Bottom of the lowest band, from local energies, in a simple cubic lattice with space group P4̄3m

A particle in the infinite continuum has H = −∇² + V, where

V = −12 C₁ − 4 C₂
C₁ = cos x cos y cos z
C₂ = sin 2x sin y sin z + cyclic

Lengths are in units of a/2π and energies of (2πħ/a)²/2m, for a cube of side a. Reciprocal vectors G = (h, j, l) have integer entries, and |G|² = h² + j² + l². Bound the least energy E₀, which is measured from V's mean. “+ cyclic” adds the two images, under x → y → z → x, of all the terms before it in its sum.

Bounds are rounded outwards (lower ones down, upper ones up). Percentages come from the printed numbers.

Term by term V ≥ −(12×1 + 4×3) = −24, and subdividing the cell proves V ≥ v = −12.1. To improve on E₀ ≥ −12.1, write H = (∇ + ∇S)†·(∇ + ∇S) + ε, with S real and periodic. Here ε = V + ∇²S − |∇S|² is the local energy of exp(−S). The first term is nonnegative and annihilates exp(−S), so min ε ≤ E₀ ≤ max ε (Barta).

Build S from C₁ and C₂. Each symmetrized wave C below has −∇²C = tC, so its coefficient in ∇Cᵢ·∇Cⱼ is that in CᵢCⱼ times (tᵢ + tⱼ − t)/2.

wave | t | size at most
C₁ | 3 | 1
C₂ | 6 | 3
C₃ = cos(x + y) + cos(x − y) + cyclic | 2 | 6
C₄ = cos 2x + cos 2y + cos 2z | 4 | 3
C₅ = cos 2x cos y cos z + cyclic | 6 | 3
C₆ = cos(2x + 2y) + cos(2x − 2y) + cyclic | 8 | 6
C₇ = sin 2x sin 2y sin z + cyclic | 9 | 3
C₈ = cos 3x cos y + cos 3x cos z + cyclic | 10 | 6
C₉ = cos 2x cos 2y cos 2z | 12 | 1
C₁₀ = cos 3x cos 2y cos z + cos 3x cos y cos 2z + cyclic | 14 | 6
C₁₁ = cos 4x + cos 4y + cos 4z | 16 | 3
C₁₂ = sin 3x sin 2y sin 2z + cyclic | 17 | 3
C₁₃ = cos(3x + 3y) + cos(3x − 3y) + cyclic | 18 | 6
C₁₄ = cos 4x cos 2y + cos 4x cos 2z + cyclic | 20 | 6
C₁₅ = cos 3x cos 3y cos 2z + cyclic | 22 | 3
C₁₆ = cos 4x cos 2y cos 2z + cyclic | 24 | 3

C₁² = 1/8 + (1/8) C₄ + (1/16) C₆ + (1/8) C₉, so |∇C₁|² = 3/8 + (1/8) C₄ − (1/16) C₆ − (3/8) C₉
C₁C₂ = (1/8) C₇ + (1/8) C₁₂, so ∇C₁·∇C₂ = −(1/2) C₁₂
C₂² = 3/8 + (1/8) C₃ − (1/4) C₄ − (1/4) C₅ + (1/16) C₆ − (1/4) C₈ + (1/4) C₁₀ − (1/8) C₁₁ + (1/8) C₁₃ + (1/8) C₁₄ − (1/4) C₁₅ − (1/8) C₁₆, so |∇C₂|² = 9/4 + (5/8) C₃ − C₄ − (3/4) C₅ + (1/8) C₆ − (1/4) C₈ − (1/4) C₁₀ + (1/4) C₁₁ − (3/8) C₁₃ − (1/2) C₁₄ + (5/4) C₁₅ + (3/4) C₁₆

For S = s₁C₁ + s₂C₂, ε has mean −0.375 s₁² − 2.25 s₂², and its terms include C₁ times −12 − 3 s₁ and C₂ times −4 − 6 s₂.

The coefficients −4 and −2/3 would make ∇²S cancel V. Tuned for a term-by-term estimate, S = −0.93 C₁ − 0.33 C₂ gives
ε = −0.5693625 − 9.21 C₁ − 2.02 C₂ − 0.0680625 C₃ + 0.0007875 C₄ + 0.081675 C₅ + 0.04044375 C₆ + 0.027225 C₈ + 0.3243375 C₉ + 0.027225 C₁₀ − 0.027225 C₁₁ + 0.3069 C₁₂ + 0.0408375 C₁₃ + 0.05445 C₁₄ − 0.136125 C₁₅ − 0.081675 C₁₆.
The waves add up to at most 19.047 in size, so E₀ ≥ −19.62, which is no better than v.

Tuned for the true minimum, S = −2 C₁ − 0.28 C₂ gives
ε = −1.6764 − 6 C₁ − 2.32 C₂ − 0.049 C₃ − 0.4216 C₄ + 0.0588 C₅ + 0.2402 C₆ + 0.0196 C₈ + 1.5 C₉ + 0.0196 C₁₀ − 0.0196 C₁₁ + 0.56 C₁₂ + 0.0294 C₁₃ + 0.0392 C₁₄ − 0.098 C₁₅ − 0.0588 C₁₆.
Subdivision proves −6.26 ≤ ε ≤ 6.1 everywhere.

Since min ε is concave in S, it can be maximized numerically, and then proved by subdivision. The listed waves join S in order of their terms' sizes in the last ε above. The shortfall is measured from the upper end of −5.511 ≤ E₀ ≤ −5.510, which Ritz's method and a Schur complement give in 700 fully symmetric functions (the ground state is positive, so it has that symmetry).

waves in S | rounded coefficients of C₁, C₂ | E₀ ≥ | relative shortfall | time
C₁ and C₂ | −2.0, −0.28 | −6.240 | 13% | 2.1 s
+ C₉, C₁₂ | −2.4, −0.35 | −5.939 | 7.8% | 0.5 s
+ C₃, C₄, C₆ | −2.6, −0.37 | −5.789 | 5.1% | 0.6 s
+ C₅, C₁₃, C₁₄, C₁₅, C₁₆ | −2.7, −0.38 | −5.726 | 3.9% | 0.7 s
+ C₇, C₈, C₁₀, C₁₁ | −2.7, −0.39 | −5.680 | 3.1% | 0.9 s

Add one wave to C₁ and C₂ and optimize again, for six of the 14 others. C₄ with a rounded coefficient of −0.023 gives E₀ ≥ −6.197 (removing 5.9% of the shortfall), C₆ with 0.017 gives −6.129 (15%) and C₉ with 0.083 gives −6.083 (22%). C₃, C₁₂ and C₁₅ each remove little or nothing.

Second-order perturbation theory gives −12²×(1/8)/3 − 4²×(3/8)/6 ≈ −7.000, which is provably too low, by about 27% of |E₀|.